Excited levels of the Cornell potential for charmonium, bounded by tangent power laws

In the continuum in three dimensions, H = −0.625∇² + V(r), in GeV and GeV⁻¹, for two quarks of mass 1.6, with V(r) = −0.4/r + 0.15r. A level (n,ℓ) has n radial nodes and angular momentum ℓ. Bound (0,5), (1,4), (3,1), (0,6), (0,8), (6,0), (0,12), (8,1) and (0,20), with errors relative to each level's kinetic energy.

Bounds are rounded outwards (lower ones down, upper ones up). Errors and gaps come from the printed numbers.

Here V′ = 0.4/r² + 0.15 is positive, and V″ = −0.8/r³. If V is a convex function of h(r), each tangent c + a h lies below V and bounds every level from below, by min–max. Concavity gives upper bounds. Any contact radius t is valid. The tables round the best t, and give the tangent's a and c, the level in the potential a h, and the bound that results. Errors are measured from the middle of the node count's intervals, in the last table.

For h = −1/r, rV″ + 2V′ = 0.3 is positive, so V is convex in h. Then a = 0.4 + 0.15t² and c = 0.3t. The Coulomb levels give E ≥ c − 0.4a²/N², with N = n + ℓ + 1. This is best where t³V′ = 0.4t + 0.15t³ equals 1.25N².
level | N | t | a | c | level of a h | lower | error
(0,5) | 6 | 6.6 | 6.934 | 1.9800 | −0.5342 | 1.445 | 11%
(1,4) | 6 | 6.6 | 6.934 | 1.9800 | −0.5342 | 1.445 | 31%
(3,1) | 5 | 5.8 | 5.446 | 1.7400 | −0.4745 | 1.265 | 71%
(0,6) | 7 | 7.3 | 8.3935 | 2.1900 | −0.5751 | 1.614 | 9.9%
(0,8) | 9 | 8.7 | 11.7535 | 2.6100 | −0.6822 | 1.927 | 7.8%
(6,0) | 7 | 7.3 | 8.3935 | 2.1900 | −0.5751 | 1.614 | 88%
(0,12) | 13 | 11.1 | 18.8815 | 3.3300 | −0.8438 | 2.486 | 5.5%
(8,1) | 10 | 9.3 | 13.37 | 2.790 | −0.715 | 2.07 | 85%
(0,20) | 21 | 15.4 | 35.974 | 4.6200 | −1.1738 | 3.446 | 3.4%

For h = r², rV″ − V′ = −1.2/r² − 0.15 is negative, so V is concave in h. Then a = 0.2/t³ + 0.075/t and c = 0.075t − 0.6/t. The oscillator gives E ≤ c + M√(0.625a), with M = 4n + 2ℓ + 3. This is best where t³V′ = 0.4t + 0.15t³ equals 0.3125M².
level | M | t | a | c | level of a h | upper | error
(0,5) | 13 | 6.9 | 0.011478 | 0.4305 | 1.1011 | 1.532 | 4.7%
(1,4) | 15 | 7.7 | 0.010178 | 0.4996 | 1.1964 | 1.696 | 12%
(3,1) | 17 | 8.3 | 0.0093859 | 0.5502 | 1.3020 | 1.853 | 23%
(0,6) | 15 | 7.7 | 0.010178 | 0.4996 | 1.1964 | 1.696 | 4.0%
(0,8) | 19 | 9 | 0.0086077 | 0.6083 | 1.3936 | 2.002 | 3.0%
(6,0) | 27 | 11.4 | 0.0067139 | 0.8024 | 1.7490 | 2.552 | 25%
(0,12) | 27 | 11.4 | 0.0067139 | 0.8024 | 1.7490 | 2.552 | 2.1%
(8,1) | 37 | 14.1 | 0.005390 | 1.015 | 2.148 | 3.17 | 23%
(0,20) | 43 | 15.6 | 0.0048604 | 1.1315 | 2.3700 | 3.502 | 1.3%

For h = r, V″ = −0.8/r³ is negative, so V is concave in h. Then a = 0.4/t² + 0.15 and c = −0.8/t. By scaling, E ≤ c + 0.625ε(1.6a)^(2/3), where ε is a node-count bound for −∇² + r.
level | ε | t | a | c | level of a h | upper | error
(0,5) | 6.4931 | 6.8 | 0.158651 | −0.11765 | 1.62695 | 1.5093 | 0.53%
(1,4) | 6.9993 | 7.4 | 0.157305 | −0.10811 | 1.74385 | 1.6358 | 1.5%
(3,1) | 7.4057 | 7.8 | 0.15657 | −0.1026 | 1.8394 | 1.737 | 4.6%
(0,6) | 7.156 | 7.6 | 0.156925 | −0.10526 | 1.78002 | 1.6748 | 0.38%
(0,8) | 8.3982 | 8.9 | 0.155050 | −0.08989 | 2.07234 | 1.9825 | 0.22%
(6,0) | 10.041 | 10.7 | 0.15349 | −0.0748 | 2.4611 | 2.387 | 4.8%
(0,12) | 10.645 | 11.3 | 0.1531326 | −0.070796 | 2.605058 | 2.53427 | 0.11%
(8,1) | 12.4 | 13.2 | 0.15230 | −0.0606 | 3.0235 | 2.963 | 2.4%
(0,20) | 14.553 | 15.6 | 0.1516437 | −0.051282 | 3.538306 | 3.48703 | 0.049%

A validated node count gives the true levels. They are shown with the gap between the best bounds above, the uncertified kinetic energy and mean radius, and the local power 1 + rV″/V′ there:
level | E between | envelope gap | ⟨T⟩ | ⟨r⟩ | power
(0,5) | 1.50640 and 1.50641 | 12% | 0.543 | 6.83 | 0.89
(1,4) | 1.62730 and 1.62731 | 33% | 0.584 | 7.37 | 0.91
(3,1) | 1.7082 and 1.7083 | 76% | 0.623 | 7.77 | 0.92
(0,6) | 1.67251 and 1.67252 | 10% | 0.594 | 7.56 | 0.91
(0,8) | 1.98098 and 1.98099 | 8.0% | 0.691 | 8.91 | 0.94
(6,0) | 2.3467 and 2.3468 | 93% | 0.834 | 10.6 | 0.95
(0,12) | 2.533350 and 2.533351 | 5.6% | 0.868 | 11.3 | 0.96
(8,1) | 2.9380 and 2.9381 | 88% | 1.02 | 13.2 | 0.97
(0,20) | 3.486451 and 3.486452 | 3.5% | 1.18 | 15.6 | 0.98

Of the eight steps between these levels in order of energy, the envelopes prove (3,1) < (0,8), (6,0) < (0,12) and (8,1) < (0,20). Convexity in −1/r itself (Baumgartner–Grosse–Martin) puts (1,4) above (0,5), in fact by 0.12. Concavity in r² puts (1,4) below (0,6), in fact by 0.045.